Ising network of seven spins with a mode that stretches three bonds

With Pauli matrices X, Y, Z, and no cut-off on the quanta, whose energy is the unit,
H = h + a†a + gV(a + a†), g = 0.6,
h = X₁ + X₂ + X₃ + X₄ + X₅ + X₆ + X₇ − 0.25(Z₁Z₂ + Z₂Z₃ + Z₂Z₄ + Z₂Z₅ + Z₂Z₆ + Z₂Z₇ + Z₃Z₄ + Z₅Z₆),
V = Z₁Z₂ + Z₃Z₄ + Z₅Z₆.
Enclose the lowest energy E.

Bounds are rounded outwards (lower ones down, upper ones up). Gaps come from the printed numbers.

h has the lowest level −7.139. With |A|² = A†A, dropping |a + gV|² leaves h − 0.36V² ≥ −8.539, where
V² = 3 + 2(Z₁Z₂Z₃Z₄ + Z₁Z₂Z₅Z₆ + Z₃Z₄Z₅Z₆).
The bound ignores the commutators
C = [h, V] = −2i(Y₁Z₂ + Z₁Y₂ + Y₃Z₄ + Z₃Y₄ + Y₅Z₆ + Z₅Y₆),
D = [V, C] = −4(X₁ + X₂ + X₃ + X₄ + X₅ + X₆),
C†C = 24 + 8(X₁X₂ + X₃X₄ + X₅X₆) + 8(Y₁Z₂Y₃Z₄ + Y₁Z₂Z₃Y₄ + Z₁Y₂Y₃Z₄ + Z₁Y₂Z₃Y₄ + Y₁Z₂Y₅Z₆ + Y₁Z₂Z₅Y₆ + Z₁Y₂Y₅Z₆ + Z₁Y₂Z₅Y₆ + Y₃Z₄Y₅Z₆ + Y₃Z₄Z₅Y₆ + Z₃Y₄Y₅Z₆ + Z₃Y₄Z₅Y₆).

Eigenstates have ⟨[H, Va]⟩ = ⟨(C − V)a − gV²⟩ = 0. Adding cg times this and its adjoint turns the square into |a + g(1 − c)V − gcC|², and leaves h − g²[(1 + c²)V² − c(1 − c)D + c²C†C]. Its lowest level, a lower bound on E for any c, is at least −8.213 at c = 0.05, −8.000 at 0.1, −7.912 at 0.15, −7.984 at 0.2 and −8.330 at 0.25 (near the best of eleven values tried, 50 ms in all). For c = 0.15 the operator is
h − 0.3681V² + 0.0459D − 0.0081C†C = −1.2987 + 0.8164(X₁ + X₂ + X₃ + X₄ + X₅ + X₆) + X₇ − 0.0648(X₁X₂ + X₃X₄ + X₅X₆) − 0.25(Z₁Z₂ + Z₂Z₃ + Z₂Z₄ + Z₂Z₅ + Z₂Z₆ + Z₂Z₇ + Z₃Z₄ + Z₅Z₆) − 0.0648(Y₁Z₂Y₃Z₄ + Y₁Z₂Z₃Y₄ + Z₁Y₂Y₃Z₄ + Z₁Y₂Z₃Y₄ + Y₁Z₂Y₅Z₆ + Y₁Z₂Z₅Y₆ + Z₁Y₂Y₅Z₆ + Z₁Y₂Z₅Y₆ + Y₃Z₄Y₅Z₆ + Y₃Z₄Z₅Y₆ + Z₃Y₄Y₅Z₆ + Z₃Y₄Z₅Y₆) − 0.7362(Z₁Z₂Z₃Z₄ + Z₁Z₂Z₅Z₆ + Z₃Z₄Z₅Z₆).

The adiabatic bound works with the coordinate q = (a + a†)/2 instead. The zero-point energy of an oscillator of frequency κ gives a†a ≥ (1 − κ²)q² − (1 − κ)/2, and what is left can be minimized at each q. The lowest level of h + 1.2qV is concave in q, so it lies above its chords, and its slope is at most 3.6 in size. At q = −2.4, −2, …, 2.4 it is at least −12.521, −11.287, −10.126, −9.074, −8.181, −7.513, −7.139, −7.109, −7.42, −8.024, −8.852, −9.841, −10.942. With κ = 0.15 the worst piece is −5.918 + 2.63q + 0.9775q² − 0.425, at q ≈ −1.345, so E ≥ −8.113. A finer and wider grid gives −8.098 at κ = 0.15, and a coherent state at q = −1.3 gives E ≤ −7.633.

Ritz gives −7.419 with 1 quantum, −7.561 with 2, −7.710 with 4 and −7.7641 with 8. From below, E ≥ x if every 128×128 pivot Fₙ = h + n − x − (n + 1)g²VFₙ₊₁⁻¹V is positive, where a completed square shows Fₙ ≥ n/2 for large n. With that and Ritz at 26 quanta, E is in [−7.7652195, −7.7652194] (0.5 s). Relative to the shift from h's level (≈ 0.626) the gaps are 124% (square), 23% (commutator) and 53% (adiabatic).

uncertified means | h | V² | D | C†C
lowest level at c = 0 | −6.82 | 4.78 | 21.29 | 31.24
at c = 0.15 | −6.51 | 5.37 | 18.89 | 35.34
Ritz state, with ⟨a†a⟩ ≈ 1.3 | −6.23 | 5.48 | 17.53 | 44.48

As g varies, with the lower bounds on the left:
g | square | commutator (c) | adiabatic (κ) | E | coherent state
0.15 | −7.211 | −7.169 (0.15) | −7.223 (0.9) | [−7.157, −7.156] | −7.143
0.3 | −7.436 | −7.265 (0.15) | −7.357 (0.7) | [−7.219, −7.218] | −7.161
0.45 | −7.853 | −7.465 (0.15) | −7.579 (0.45) | [−7.360, −7.359] | −7.230
0.6 | −8.539 | −7.912 (0.15) | −8.098 (0.15) | [−7.766, −7.765] | −7.633
0.9 | −11.259 | −10.865 (0.1) | −11.229 (0.05) | [−10.763, −10.762] | −10.735
1.2 | −16.322 | −16.148 (0.05) | −16.602 (0) | [−16.109, −16.108] | −16.099